Two-electron density-matrix bounds for fulminic acid (HCNO), (12e, 10o)

The model geometry is linear, with these bond lengths in Å: C–N 1.16; N–O 1.19; C–H 1.07. H is the Coulomb Hamiltonian of 12 electrons in the 10 natural orbitals of a ¹A₁ CASSCF/cc-pVDZ solution, with 5 inner orbitals (5 a₁) kept full. This finite model is defined by its integrals in double precision, and its lower bounds say nothing about the continuum.

Orbitals (C2v labels; main atomic weights):
1 (a₁): σ(C–H); H 1s 40%, C 2s 31%
2 (b₁), 3 (b₂): π(N–O); O 2p 50%, N 2p 44%
4 (a₁): σ(N–O); O 2p 56%, N 2p 28%
5 (b₁), 6 (b₂): mixed π; C 2p 49%, O 2p 34%
7 (b₁), 8 (b₂): π*(C–N, N–O); C 2p 44%, N 2p 40%
9 (a₁): σ*(N–O); O 2p 37%, N 2s 26%, N 2p 19%
10 (a₁): σ*(C–H); H 1s 54%, C 2s 32%

The determinant Φ with occupations |2222220000⟩ lies at −167.6367 hartree. E is H's lowest singlet eigenvalue, in millihartree (mEh) from there, and −E will be called the correlation energy. How closely does each positivity condition bound E, and what does it forbid?

Energy bounds are rounded outwards (lower ones down, upper ones up). The gaps and percentages that follow come from the printed numbers, and are rounded down where marked ≥.

⟨H⟩ is linear in the one- and two-electron density matrices (the moments), so its minimum under conditions that every state obeys is a lower bound, here certified in interval arithmetic. The minimizing moments are called the optimum. With annihilators a, occupations n = a†a and their total N, ⟨B†B⟩ ≥ 0 for any linear combination B of monomials aa (D), a†a† (Q) or a†a (G). For aaa (T1) or a†aa (T2), the three-electron terms cancel in ⟨B†B + BB†⟩ ≥ 0. The moments are spin-invariant, and obey the sum rules ⟨X(N − 12)⟩ = ⟨XS_z⟩ = 0 for X = 1 or a†a. So the 12 electrons form 21 singlet and 45 triplet pairs, and the 8 holes 10 and 18. The 755 distinct moments fill blocks of these sizes.
operators | A₁ | A₂ | B₁ | B₂
D, Q, spin 0 | 22 | 9 | 12 | 12
D, Q, spin 1 | 12 | 9 | 12 | 12
G, spin 0 | 34 | 18 | 24 | 24
G, spin 1 | 34 | 18 | 24 | 24
T1, spin 1/2 | 92 | 72 | 83 | 83
T1, spin 3/2 | 28 | 36 | 28 | 28
T2, spin 1/2 | 280 | 216 | 252 | 252
T2, spin 3/2 | 120 | 108 | 111 | 111

H couples Φ by V = 228 mEh to a function with occupations |2222111100⟩ that lies Δ = 1047 above it, so those two alone reach about Δ/2 − √(V² + Δ²/4) = −47. Full CI (3,588 ¹A₁ functions) gives a state Ψ with the leading weights |2222220000⟩ 0.896, |2222111100⟩ 0.025, |2222022000⟩ 0.014, |2222200200⟩ 0.014, |0222220002⟩ 0.0062, |2121221010⟩ 0.0061 and occupations 1.980, 1.978, 1.978, 1.973, 1.936, 1.936, 0.085, 0.085, 0.028, 0.020. Ψ proves E ≤ −174.928 and is numerically exact, so a lower bound's gap to that is its own slack. Among cheaper upper bounds, CISD (97 functions) gives −156.1, CISDT (473 functions) gives −165.0 and CISDTQ (1,435 functions) gives −174.00.

In the ladder, Pauli caps each spin orbital at one electron. An eigenvalue is the least value of a condition's mean square over B with coefficients of norm 1, and the last column has those below −10⁻⁵ of the next two conditions, at each optimum.
conditions | E ≥ | gap | gap over −E | seconds | eigenvalues
D | −14763 | 14588.072 | 8339% | 0.5 | Q −5.0, G −30
D+Pauli | −10735 | 10560.072 | 6037% | 0.5 | Q −1.0, G −10
DQ | −1855 | 1680.072 | 960% | 0.5 | G −2.9, T1 −0.50
DG | −225.0 | 50.072 | 29% | 0.7 | Q −0.073, T1 −0.065
DQG | −195.4 | 20.472 | 12% | 0.8 | T1 −0.0062, T2 −0.010
DQG+T1 | −187.35 | 12.422 | 7.1% | 1.6 | T2 −0.0074
DQG+T2 | −176.526 | 1.598 | 0.91% | 13 | –
DQG+T1+T2 | −176.526 | 1.598 | 0.91% | 13 | –

D alone lets orbital 1 [σ(C–H)] hold 5.76 electrons, and Pauli closes 28% of the D gap.

The D+Pauli optimum violates Q, for example on orbital 1 [σ(C–H)]. For B = a†₁↑a†₁↓, B†B = (1−n₁↑)(1−n₁↓) = 1 − n₁↑ − n₁↓ + n₁↑n₁↓ has the mean 0.008 in Ψ, but −0.925 in that optimum. In all, Q closes 84% of the D+Pauli gap. Imposing this inequality alone gives E ≥ −10118, or 6.9% of the gain from Q.

The DQ optimum violates G, for example on orbitals 1 [σ(C–H)], 4 [σ(N–O)], 9 [σ*(N–O)] and 10 [σ*(C–H)]. Take B₁ = a†₉↑a₁₀↓ and B₂ = a†₄↑a₁↓.
rounded mean of | Ψ | DQ
B₁†B₁ = (1−n₉↑)n₁₀↓ = n₁₀↓ − n₉↑n₁₀↓ | 0.009 | 0.036
B₂†B₂ = n₁↓(1−n₄↑) = n₁↓ − n₁↓n₄↑ | 0.014 | −0.032
B₁†B₂ = a†₁₀↓a₉↑a†₄↑a₁↓ = a†₄↑a†₁₀↓a₉↑a₁↓ | 0.001 | −1.278
The last column's −0.032 for B₂ is already impossible, and the cross term makes it worse. For B = B₁ + B₂, ⟨B†B⟩ = 0.036 − 0.032 − 2×1.278 = −2.552, against 0.025 in Ψ. In all, G closes 99% of the DQ gap. Imposing this 2×2 block alone gives E ≥ −1817, or 2.3% of the gain from G. All of G on these 4 orbitals gives E ≥ −1729, or 7.6% of that gain.

The DG optimum violates Q, for example on orbitals 2 [π(N–O)], 5 [mixed π] and 7 [π*(C–N, N–O)]. Take B₁ = a†₇↑a†₇↓, B₂ = a†₅↑a†₅↓ and B₃ = a†₂↑a†₂↓.
rounded mean of | Ψ | DG
B₁†B₁ = (1−n₇↑)(1−n₇↓) = 1 − n₇↑ − n₇↓ + n₇↑n₇↓ | 0.936 | 0.930
B₂†B₂ = (1−n₅↑)(1−n₅↓) = 1 − n₅↑ − n₅↓ + n₅↑n₅↓ | 0.017 | 0.018
B₃†B₃ = (1−n₂↑)(1−n₂↓) = 1 − n₂↑ − n₂↓ + n₂↑n₂↓ | 0.004 | 0.005
B₁†B₂ = a₇↓a₇↑a†₅↑a†₅↓ = a†₅↑a†₅↓a₇↓a₇↑ | −0.121 | −0.150
B₁†B₃ = a₇↓a₇↑a†₂↑a†₂↓ = a†₂↑a†₂↓a₇↓a₇↑ | −0.053 | −0.098
B₂†B₃ = a₅↓a₅↑a†₂↑a†₂↓ = a†₂↑a†₂↓a₅↓a₅↑ | 0.007 | −0.009
For B = B₁ + 3B₂ + 3B₃, the last column gives ⟨B†B⟩ = 0.930 + 9×0.018 + 9×0.005 − 6×0.150 − 6×0.098 − 18×0.009 = −0.513, against 0.207 in Ψ. In all, Q closes 59% of the DG gap. Imposing this 3×3 block alone gives E ≥ −224.2, or 2.7% of the gain from Q. All of Q on these 3 orbitals gives E ≥ −223.1, or 6.4% of that gain.

The DQG optimum violates T1, for example on orbitals 1 [σ(C–H)], 5 [mixed π] and 10 [σ*(C–H)]. For B = a₁₀↓a₅↑a₁↑ (braces are anticommutators), {B†, B} = n₁↑n₅↑n₁₀↓ + (1−n₁↑)(1−n₅↑)(1−n₁₀↓) = 1 − n₁↑ − n₅↑ − n₁₀↓ + n₁↑n₅↑ + n₁↑n₁₀↓ + n₅↑n₁₀↓ has the mean 0.0010 in Ψ, but −0.0014 in that optimum. In all, T1 closes 39% of the DQG gap. Imposing this inequality alone gains next to nothing. All of T1 on these 3 orbitals gains next to nothing.

The DQG optimum violates T2, for example on orbitals 1 [σ(C–H)], 5 [mixed π], 7 [π*(C–N, N–O)] and 10 [σ*(C–H)]. Take B₁ = a†₅↓a₇↑a₁↑ and B₂ = a†₁↓a₁₀↑a₁↑.
rounded mean of | Ψ | DQG
{B₁†, B₁} = n₁↑(1−n₅↓)n₇↑ + (1−n₁↑)n₅↓(1−n₇↑) = n₅↓ − n₁↑n₅↓ + n₁↑n₇↑ − n₅↓n₇↑ | 0.0256 | 0.0262
{B₂†, B₂} = n₁↑(1−n₁↓)n₁₀↑ + (1−n₁↑)n₁↓(1−n₁₀↑) | 0.0024 | 0.0003
{B₁†, B₂} = −[n₁↑ + (1−n₁↑)]a†₁↓a†₇↑a₁₀↑a₅↓ = −a†₁↓a†₇↑a₁₀↑a₅↓ | 0.0055 | 0.0079
In the last column the cross term's size exceeds the Cauchy–Schwarz limit √(0.0262×0.0003) = 0.0028. For B = B₁ − 3B₂, ⟨B†B + BB†⟩ = 0.0262 + 9×0.0003 − 6×0.0079 = −0.0185, against 0.0142 in Ψ. In all, T2 closes 92% of the DQG gap. Imposing this 2×2 block alone gives E ≥ −195.1, or 1.6% of the gain from T2. All of T2 on these 4 orbitals gives E ≥ −194.38, or 5.4% of that gain.

The DQG+T1 optimum violates T2, for example on orbitals 1 [σ(C–H)], 5, 6 [mixed π], 7, 8 [π*(C–N, N–O)] and 10 [σ*(C–H)]. Take B₁ = a†₆↓a₈↑a₁↑, B₂ = a†₅↓a₇↑a₁↑ and B₃ = a†₁↓a₁₀↑a₁↑.
rounded mean of | Ψ | DQG+T1
{B₁†, B₁} = n₁↑(1−n₆↓)n₈↑ + (1−n₁↑)n₆↓(1−n₈↑) = n₆↓ − n₁↑n₆↓ + n₁↑n₈↑ − n₆↓n₈↑ | 0.0256 | 0.0265
{B₂†, B₂} = n₁↑(1−n₅↓)n₇↑ + (1−n₁↑)n₅↓(1−n₇↑) | 0.0256 | 0.0265
{B₃†, B₃} = n₁↑(1−n₁↓)n₁₀↑ + (1−n₁↑)n₁↓(1−n₁₀↑) | 0.0024 | 0.0016
{B₁†, B₂} = −[n₁↑ + (1−n₁↑)]a†₅↓a†₈↑a₇↑a₆↓ = −a†₅↓a†₈↑a₇↑a₆↓ | −0.0059 | −0.0070
{B₁†, B₃} = −[n₁↑ + (1−n₁↑)]a†₁↓a†₈↑a₁₀↑a₆↓ = −a†₁↓a†₈↑a₁₀↑a₆↓ | −0.0055 | −0.0074
{B₂†, B₃} = −[n₁↑ + (1−n₁↑)]a†₁↓a†₇↑a₁₀↑a₅↓ = −a†₁↓a†₇↑a₁₀↑a₅↓ | 0.0055 | 0.0074
For B = B₁ − B₂ + 4B₃, the last column gives ⟨B†B + BB†⟩ = 0.0265 + 0.0265 + 16×0.0016 + 2×0.0070 − 8×0.0074 − 8×0.0074 = −0.0258, against 0.0134 in Ψ. In all, T2 closes 87% of the DQG+T1 gap. Imposing this 3×3 block alone gives E ≥ −187.09, or 2.4% of the gain from T2. All of T2 on these 6 orbitals gives E ≥ −186.75, or 5.5% of that gain.

The optima's moments, here and above, are uncertified. In this selection, n with no arrow counts both spins, and S is an orbital's spin.
rounded mean of | Ψ | DQG+T1+T2 | DQG+T1 | DQG | DQ
n₁ | 1.980 | 1.979 | 1.979 | 1.974 | 1.009
n₂, n₃ | 1.978 | 1.977 | 1.973 | 1.973 | 1.722
n₄ | 1.973 | 1.972 | 1.971 | 1.968 | 1.103
n₅, n₆ | 1.936 | 1.934 | 1.927 | 1.925 | 1.126
n₇, n₈ | 0.085 | 0.088 | 0.097 | 0.101 | 1.104
n₉ | 0.028 | 0.029 | 0.034 | 0.035 | 0.995
n₁₀ | 0.020 | 0.020 | 0.024 | 0.026 | 0.988
a†₇↑a†₇↓a₅↓a₅↑ | −0.121 | −0.122 | −0.128 | −0.132 | −0.055
a†₁₀↑a†₁₀↓a₁↓a₁↑ | −0.083 | −0.083 | −0.084 | −0.095 | 0.003
a†₉↑a†₉↓a₄↓a₄↑ | −0.069 | −0.070 | −0.075 | −0.076 | 0.001
S₅·S₇ | −0.019 | −0.018 | −0.021 | −0.021 | 0.729
S₄·S₉ | −0.011 | −0.010 | −0.010 | −0.010 | −0.002

So −176.526 ≤ E ≤ −174.928. CISD provably holds at least 156.1/195.4 ≥ 79.8% of the correlation energy by DQG, and 156.1/176.526 ≥ 88.4% by DQG+T1+T2.